A ladder of bounds on the lowest ¹Σ⁺, ³Σ⁺ and ³Π levels of BeLiHe⁷⁺ (line with spacings R and 2R, R = 0.8 bohr)

Two electrons move in the continuum around fixed nuclei: Be, Li and He lie on a line in that order, with spacings R and 2R, where R = 0.8. In atomic units Ĥ = h₁ + h₂ + 1/r₁₂, with h = −∇²/2 − 4/r_Be − 3/r_Li − 2/r_He. Energies omit the nuclear repulsion, 12/0.8 + 6/1.6 + 8/2.4 ≈ 22.083. The point group is C∞v, of whose rotations about the z axis only multiples of 45° are used to sort the states. In each of the sectors ¹Σ⁺ (totally symmetric), ³Σ⁺ and ³Π (transforming like x), the levels are E₀ ≤ E₁ ≤ …, with each multiplet counted once. Enclose E₀.

Bounds are rounded outwards (lower ones and ρ down, upper ones up). Percentage gaps come from the printed numbers.

The simplest bound unites the centres. With the hydrogen-like g_A = −∇²/2 − 9/r_A, h = (4/9)g_Be + (1/3)g_Li + (2/9)g_He, so dropping the repulsion and filling each g's shells gives at least −81 for singlets (1s²) and −50.625 for triplets (1s 2s). The states of h below −2 are counted by the eigenvalues above 1 of its Birman–Schwinger kernel. Expanding that in 1950 Sturmians, with a bound on the rest, shows that eigenvalue number 29 is at most 0.979, so there are only 28: 10×σ + 5×π + 3×δ + φ. Gaussian orbitals |i⟩ approximate those, and 2×π + 4×σ more allow for correlation. Bounds on their residuals prove h ≥ Σ eᵢ|i⟩⟨i| − 2(1 − P), where P projects on all 36. These are the main ones used below, with their radius about the centre of charge, their mean inverse distance from each kind of centre (which shows where they sit) and their e:

orbital | √⟨r²⟩ | ⟨1/r_Be⟩ | ⟨1/r_Li⟩ | ⟨1/r_He⟩ | e
1σ | 0.788 | 3.56 | 1.71 | 0.45 | −12.993
2σ | 0.656 | 1.89 | 2.90 | 0.59 | −9.413
1π | 1.07 | 1.21 | 1.18 | 0.48 | −5.804
3σ | 1.50 | 0.56 | 0.86 | 1.81 | −5.714
4σ | 1.5 | 1.08 | 0.82 | 0.58 | −4.783
5σ | 1.6 | 0.99 | 1.01 | 0.48 | −3.926
2π | 1.5 | 0.79 | 0.81 | 0.63 | −3.924
3π | 2.1 | 0.63 | 0.68 | 0.43 | −3.116
4π | 2.2 | 0.57 | 0.55 | 0.63 | −2.692

¹Σ⁺ has 14·15/2 (σ⊗σ) + 7·8/2 (π⊗π) + 3·4/2 (δ⊗δ) + 1·2/2 (φ⊗φ) = 140 configurations. ³Σ⁺ has 14·13/2 (σ⊗σ) + 7·6/2 (π⊗π) + 3·2/2 (δ⊗δ) = 115 configurations. ³Π has 14·7 (σ⊗π) + 7·3 (π⊗δ) + 3·1 (δ⊗φ) = 122 configurations. Without repulsion a configuration has its bare energy, the sum of its e. A state with an electron outside P is only known to lie above −12.993 − 2 = −14.993, a ceiling on every bound from these orbitals. Bazley's projection restores part of the repulsion: by Cauchy–Schwarz, 1/r₁₂ is at least the operator that is (Q r₁₂ Q)⁻¹ on a set Q of configurations and 0 elsewhere, so that replacement lowers every level.

Alone in Q, a configuration is lifted by 1/⟨r₁₂⟩, which is less than its true ⟨1/r₁₂⟩, while the others stay at their bare energies. The lowest few are:

sector | configuration | bare | ⟨r₁₂⟩ | bare + 1/⟨r₁₂⟩ | ⟨1/r₁₂⟩
¹Σ⁺ | (1σ)² | −12.993 − 12.993 = −25.986 | 0.6059 | −24.34 | 2.25
¹Σ⁺ | 1σ 2σ | −12.993 − 9.413 = −22.406 | 0.7099 | −21.00 | 2.00
¹Σ⁺ | (2σ)² | −9.413 − 9.413 = −18.826 | 0.7976 | −17.57 | 1.80
¹Σ⁺ | 1σ 3σ | −12.993 − 5.714 = −18.707 | 1.984 | −18.20 | 0.627
³Σ⁺ | 1σ 2σ | −12.993 − 9.413 = −22.406 | 0.9665 | −21.37 | 1.18
³Σ⁺ | 1σ 3σ | −12.993 − 5.714 = −18.707 | 1.993 | −18.21 | 0.579
³Σ⁺ | 1σ 4σ | −12.993 − 4.783 = −17.776 | 1.404 | −17.06 | 0.848
³Σ⁺ | 1σ 5σ | −12.993 − 3.926 = −16.919 | 1.379 | −16.19 | 0.897
³Π | 1σ 1π | −12.993 − 5.804 = −18.797 | 1.090 | −17.88 | 1.08
³Π | 1σ 2π | −12.993 − 3.924 = −16.917 | 1.630 | −16.30 | 0.750
³Π | 1σ 3π | −12.993 − 3.116 = −16.109 | 2.008 | −15.61 | 0.619
³Π | 1σ 4π | −12.993 − 2.692 = −15.685 | 2.294 | −15.25 | 0.542

With Q made of all configurations of the lowest orbitals (21 s in all), each sector's first two levels are bounded as follows:

orbitals | size of Q in ¹Σ⁺ | E₀ ≥ | E₁ ≥ | size of Q in ³Σ⁺ | E₀ ≥ | E₁ ≥ | size of Q in ³Π | E₀ ≥ | E₁ ≥
1 | 1 | −24.336 | −22.406 | 0 | −22.406 | −18.707 | 0 | −18.797 | −16.917
2 | 3 | −24.259 | −20.901 | 1 | −21.372 | −18.707 | 0 | −18.797 | −16.917
4 | 4 | −24.249 | −20.900 | 1 | −21.372 | −18.707 | 2 | −17.880 | −16.917
5 | 7 | −24.246 | −20.879 | 3 | −21.360 | −18.192 | 3 | −17.879 | −16.917
7 | 16 | −24.208 | −20.865 | 10 | −21.342 | −18.182 | 5 | −17.869 | −16.917
12 | 25 | −24.196 | −20.819 | 16 | −21.329 | −18.168 | 14 | −17.852 | −16.284
18 | 47 | −24.182 | −20.812 | 34 | −21.326 | −18.165 | 36 | −17.828 | −16.265
28 | 77 | −24.178 | −20.800 | 58 | −21.320 | −18.163 | 68 | −17.824 | −16.254
32 | 106 | −24.147 | −20.747 | 84 | −21.301 | −18.159 | 93 | −17.807 | −16.252
36 | 140 | −24.044 | −20.646 | 115 | −21.270 | −18.155 | 122 | −17.782 | −16.229

For a normalized ψ of K symmetrized correlated Gaussians, λ = ⟨Ĥ⟩ is an upper bound and r = (Ĥ − λ)ψ is the residual. If λ < ρ ≤ E₁, then (Ĥ − E₀)(Ĥ − ρ) ≥ 0, which gives Temple's E₀ ≥ λ − ‖r‖²/(ρ − λ). Even with half its kinetic energy, h is certified to stay above −24. So with T the electrons' kinetic energy and any s > 0, Ĥ + c ≥ (T + s)/2 for c = 48 + s/2. Dividing the product by Ĥ + c discounts the residual's short wavelengths, and gives the weighted bound E₀ ≥ λ − μ(ρ + c)/(ρ − λ) for a certified μ ≥ 2⟨r|(T + s)⁻¹|r⟩. Both norms are rounded up far enough to cover the rounding of λ.

¹Σ⁺ has ρ = −20.646, s = 10 and c = 53:

K | λ | ‖r‖² | μ | Temple's bound | weighted bound | seconds
4 | −23.570 | 85.4 | 0.527 | −52.8 | −29.402 | 0.1
8 | −23.817 | 58.8 | 0.167 | −42.4 | −25.521 | 0.2
16 | −23.882 | 32.6 | 0.0396 | −34.0 | −24.278 | 0.4
32 | −23.8977 | 14.5 | 0.00564 | −28.36 | −23.9539 | 0.9
64 | −23.89979 | 5.95 | 0.000623 | −25.73 | −23.90599 | 2.7
128 | −23.900019 | 1.99 | 4.10×10⁻⁵ | −24.512 | −23.900427 | 8.2
256 | −23.9000327 | 1.09 | 4.58×10⁻⁶ | −24.236 | −23.9000783 | 25

In the last row ρ − λ = 3.2540327, so the weighted bound subtracts 4.58×10⁻⁶·32.354/3.2540327 ≤ 0.0000456.

³Σ⁺ has ρ = −18.155, s = 10 and c = 53:

K | λ | ‖r‖² | μ | Temple's bound | weighted bound | seconds
4 | −20.966 | 82.6 | 0.450 | −50.4 | −26.545 | 0.05
8 | −21.148 | 60.0 | 0.158 | −41.2 | −22.988 | 0.1
16 | −21.225 | 34.5 | 0.0361 | −32.5 | −21.635 | 0.3
32 | −21.2401 | 15.9 | 0.00625 | −26.40 | −21.3107 | 0.6
64 | −21.24265 | 7.05 | 0.000746 | −23.53 | −21.25107 | 1.8
128 | −21.242929 | 2.67 | 6.77×10⁻⁵ | −22.108 | −21.243693 | 5.7
256 | −21.2429523 | 0.979 | 7.95×10⁻⁶ | −21.560 | −21.2430421 | 21

In the last row ρ − λ = 3.0879523, so the weighted bound subtracts 7.95×10⁻⁶·34.845/3.0879523 ≤ 0.0000898.

³Π has ρ = −16.229, s = 10 and c = 53 (its Gaussians also reach ³Φ, which Bazley's bound puts above −14.993):

K | λ | ‖r‖² | μ | Temple's bound | weighted bound | seconds
4 | −17.530 | 50.6 | 0.306 | −56.5 | −26.179 | 0.1
8 | −17.690 | 33.2 | 0.0992 | −40.5 | −20.187 | 0.2
16 | −17.738 | 21.2 | 0.0286 | −31.8 | −18.435 | 0.5
32 | −17.752 | 9.85 | 0.00551 | −24.22 | −17.886 | 1.1
64 | −17.7545 | 4.66 | 0.000892 | −20.81 | −17.7761 | 3.3
128 | −17.75488 | 2.05 | 0.000173 | −19.10 | −17.75905 | 10
256 | −17.75493 | 0.965 | 4.83×10⁻⁵ | −18.388 | −17.75610 | 44

In the last row ρ − λ = 1.52593, so the weighted bound subtracts 4.83×10⁻⁵·36.771/1.52593 ≤ 0.00117.

Here are the lower bounds together. In brackets is each one's gap to the best upper bound, relative to the ionization energy (the ion's ground energy, from a separate trial function, less this level's upper bound: −12.989 + 23.900 = 10.911 for ¹Σ⁺, −12.989 + 21.242 = 8.253 for ³Σ⁺, −12.989 + 17.754 = 4.765 for ³Π).

method | ¹Σ⁺ | ³Σ⁺ | ³Π
united centres | −81 (523%) | −50.625 (356%) | −50.625 (690%)
bare | −25.986 (19%) | −22.406 (14%) | −18.797 (22%)
Bazley, one configuration | −24.336 (4.0%) | −21.372 (1.6%) | −17.880 (2.6%)
Bazley, 36 orbitals | −24.044 (1.3%) | −21.270 (0.33%) | −17.782 (0.57%)
Temple | −24.236 (3.1%) | −21.560 (3.8%) | −18.388 (13%)
weighted | −23.9000783 (0.00042%) | −21.2430421 (0.0011%) | −17.75610 (0.025%)
E₀ ∈ | [−23.9000783, −23.9000327] | [−21.2430421, −21.2429523] | [−17.75610, −17.75493]

³Σ⁺ − ¹Σ⁺ is in [2.6569906, 2.6571260], and the first row whose bound on ³Σ⁺ proves that order is "bare". ³Π − ¹Σ⁺ is in [6.1439327, 6.1451483], and the first row whose bound on ³Π proves that order is "bare". Adding at least 22.083 for the centres puts ¹Σ⁺ above −1.818, at least 11.779 above separated ground-state Be²⁺ + Li³⁺ + He²⁺ (at most −(4 − 5/16)² ≤ −13.597, by a screened 1s² trial function). Adding at least 22.083 for the centres puts ³Σ⁺ above 0.839, at least 13.339 above separated ground-state Be³⁺ + Li²⁺ + He²⁺ (−8 − 9/2 = −12.5). The lowest triplet is ³Σ⁺, as the same methods give ³Π ≥ −17.75610, ³Δ ≥ −15.737 and at least −14.993 in every other sector. The last trial functions have these means, which are not bounds (Σ runs over the electrons, and equivalent centres are averaged):

state | kinetic energy | r₁₂ | 1/r₁₂ | Σ1/r_Be | Σ1/r_Li | Σ1/r_He
¹Σ⁺ | 12.865 | 0.692 | 1.919 | 6.430 | 3.696 | 0.937
³Σ⁺ | 14.833 | 1.00 | 1.133 | 5.378 | 4.527 | 1.057
³Π | 10.155 | 1.18 | 0.993 | 4.629 | 2.829 | 0.950